A moment bootstrap for the ionic Hubbard model on the Kekulé honeycomb lattice at n = 1

Spin-½ electrons move on an infinite two-dimensional lattice with sites A, B, C, D, E and F in each cell. Each cell's bonds, with the far end's cell offset in brackets, are of two types:
  α (in hexagons): A–B, A–F, B–C, C–D, D–E, E–F, with t = 1
  β (between hexagons): A–D(1,0), B–E(0,1), F–C(1,−1), with t = 0.3
Each site has three bonds.

  H = −Σ_bonds t T_ij + Σ_sites [(U/2) q_i² + ε q_i],

with T_ij = Σ_σ (c†_iσ c_jσ + h.c.) and q_i = n_i − 1. Here U = 5; ε = 0.5 on A, C and E; ε = −0.5 on B, D and F. There is n = 1 electron per site, and e is the ground-state energy per site. Which families of operators raise the lower bound on e most?

Bounds on e are rounded outwards (lower ones down, upper ones up). Gaps and percentages come from the rounded bounds.

For any operators O_a, the matrix ⟨O_a† O_b⟩ is positive semidefinite. The expectation values (moments) of a ground state averaged over the symmetries of H, particle–hole included, obey this. So the least energy of all symmetric moments that do, and that have the given density, is a lower bound, which a sum of squares certifies. Sites are named by position, so B10 is site B of cell (1,0). The equations of motion
  [c↑(A00), H] = 0.5 c↑(A00) + 5(n↓(A00) − ½) c↑(A00) − [c↑(B00) + c↑(F00)] − 0.3 c↑(D10),
  [c↑(B00), H] = −[c↑(A00) + c↑(C00)] − 0.5 c↑(B00) + 5(n↓(B00) − ½) c↑(B00) − 0.3 c↑(E01)
suggest which O to try.

Positive density matrices on single bonds, kept throughout, give e ≥ −1.3847. At that optimum the amplitudes g = ⟨c†_i↑ c_j↑⟩ around site A have Σg² = 3 × 0.440² ≈ 0.581, above Pauli's limit ⟨n↑⟩(1 − ⟨n↑⟩) = 0.466 × 0.534 ≈ 0.249. Operators are taken from windows: those of radius 0 to 4, counted in bonds, around the site B00 hold 1, 4, 10, 19 and 31 sites. Taking as O every c_i and c†_i in the largest window gives −1.0695. That optimum has Σg² = 2 × 0.310² + 0.147² ≈ 0.214. The site is empty, spin up, spin down or doubly occupied with probabilities 0.0740, 0.44425, 0.44425 and 0.0375, for which Cauchy–Schwarz allows 0.44425(√0.0740 + √0.0375)² ≈ 0.096, so no state has these moments. Adding b_iσ = (2n_i,−σ − 1)c_iσ gives −0.6353. With windows of radius 0, 1, 2, 3 and 4 this bound is −1.3847, −0.6751, −0.6387, −0.6358 and −0.6353.

Upper bounds come from trial states. Uncorrelated sites, filled at random so as to minimize just the on-site terms, have energy 0. A Hartree–Fock state (local spins up to 0.41, hardly any net spin) gives e ≤ −0.4116. Separate strips holding 7/9 of the bonds, in matrix-product states of bond dimension 120, give e ≤ −0.5311. A gap is the distance from a lower bound to −0.5311, relative to the energy 0.5311 gained over the uncorrelated sites.

Each round now tries every remaining family and keeps the best. One-site operators fill the window of radius 3, and the others that of radius 2, which has 9 bonds. Here a pair i, j is a bond; a triple i, j, k is any three connected sites; l is two bonds from i; S is the spin. Adjoints and all spin components are included. The 4-site ρ is the density matrix of the sites A00 B00 C00 E01. A ground state also has ⟨[H, O]⟩ = 0, which is tried for number-conserving O of low degree whose equation needs no new moments. Trials above a size limit were skipped. Each entry is the rise of the rounded lower bound, in percent of the distance 0.1042 from −0.6353 to the upper bound, and 0 stands for anything under 0.05.
family | new moments at first | round 1 | round 2 | round 3 | round 4 | round 5 | round 6
{n_i, n_i², S_i, c†_i c_j} | 233 | 0 | 0 | 0 | 0.2 | not tried | not tried
{c_i c_i, c_i c_j} | 77 | 0 | 0 | 0.1 | 0.3 | 0 | 0.1
q_i c_j | 207 | 20.8 | 0.7 | 3.7 | 6.3 | kept | kept
S_i c_j | 246 | 55.0 | kept | kept | kept | kept | kept
c†_i c_j c_j | 206 | 6.2 | 0.8 | 5.0 | kept | kept | kept
S_i S_j | 40 | 0 | 0 | 0 | 0 | 0 | 0
c_i c_j c_k | 171 | 0 | 0 | 0 | 0 | 0.1 | 0.1
S_i S_l | 103 | 0 | 0 | 0 | 0 | 0 | 0
4-site ρ | 491 | 23.8 | 1.0 | kept | kept | kept | kept
⟨[H, O]⟩ = 0 | 0 | 0 | 0.4 | 0.4 | 0.4 | 1.1 | kept
Once 4-site ρ is in, the gain from c†_i c_j c_j grows from 0.8% to 5.0%. Once 4-site ρ is in, the gain from q_i c_j grows from 0.7% to 3.7%. Most of what 4-site ρ offered in round 1 is also supplied by S_i c_j. Most of what q_i c_j offered in round 1 is also supplied by S_i c_j.

In the ladder each row adds to those above it. The last columns are some uncertified means at one optimum. Sums and limits use their unrounded values.
added | moments | largest matrix | seconds for this solve alone | lower bound | gap | q_i² on A, C and E | q_i² on B, D and F | T_ij on α | T_ij on β | S_i·S_j on β | Σg² | its Cauchy–Schwarz limit
bonds only | 18 | 4 | <0.1 | −1.3847 | 161% | 0.269 | 0.269 | 1.760 | 1.760 | −0.548 | 0.581 | 0.194
c_i | 54 | 31 | <0.1 | −1.0695 | 101% | 0.112 | 0.112 | 1.242 | 0.589 | −0.450 | 0.214 | 0.096
b_i | 146 | 62 | 0.1 | −0.6353 | 20% | 0.163 | 0.163 | 0.977 | 0.254 | −0.259 | 0.123 | 0.132
S_i c_j | 392 | 80 | 0.3 | −0.5780 | 8.8% | 0.179 | 0.179 | 0.964 | 0.228 | −0.099 | 0.119 | 0.143
4-site ρ | 863 | 80 | 1 | −0.5770 | 8.6% | 0.179 | 0.179 | 0.964 | 0.222 | −0.083 | 0.119 | 0.144
c†_i c_j c_j | 1116 | 98 | 2 | −0.5718 | 7.7% | 0.179 | 0.179 | 0.959 | 0.222 | −0.073 | 0.118 | 0.143
q_i c_j | 1435 | 116 | 3 | −0.5652 | 6.4% | 0.179 | 0.179 | 0.951 | 0.234 | −0.068 | 0.117 | 0.144
⟨[H, O]⟩ = 0 | 1435 | 116 | 4 | −0.5641 | 6.2% | 0.180 | 0.180 | 0.954 | 0.215 | −0.064 | 0.117 | 0.144
{c_i c_i, c_i c_j} | 1503 | 116 | 5 | −0.5640 | 6.2% | 0.180 | 0.180 | 0.956 | 0.215 | −0.064 | 0.117 | 0.144
all the others at once | 2236 | 116 | 7 | −0.5608 | 5.6% | 0.183 | 0.183 | 0.954 | 0.241 | −0.058 | 0.117 | 0.146
A spin with three neighbours has Σ_j S_i·S_j ≥ −1.25. In the row 'b_i', site A holds a spin with probability 0.837, which allows −1.046, yet the sum is −1.281. The later rows respect this to 0.01 at that site.

From the bound −0.5640 after round 6, leaving out c_i costs 0.0487; b_i costs 0.0262; S_i c_j costs 0.0132; c†_i c_j c_j costs 0.0086; q_i c_j costs 0.0070; 4-site ρ costs 0.0030; ⟨[H, O]⟩ = 0 costs 0.0012; {c_i c_i, c_i c_j} costs 0.0001.

The gap 0.0297 of the best bound splits among the terms of H by the difference of their uncertified means:
term | coefficient per site | mean in the bound | in the best trial state | part of the gap
q_i² on A, C and E | 1.25 | 0.1828 | 0.1800 | −0.0035
q_i on A, C and E | 0.25 | −0.0547 | −0.0539 | 0.0002
q_i² on B, D and F | 1.25 | 0.1828 | 0.1800 | −0.0035
q_i on B, D and F | −0.25 | 0.0547 | 0.0539 | 0.0002
T_ij on α bonds | −1 | 0.9544 | 0.9475 | 0.0069
T_ij on β bonds | −0.15 | 0.2408 | 0.0448 | 0.0294

Result: −0.5608 ≤ e ≤ −0.5311, a gap of 5.6%. The best mean-field energy found, −0.4116, is too high by 0.1195 to 0.1492.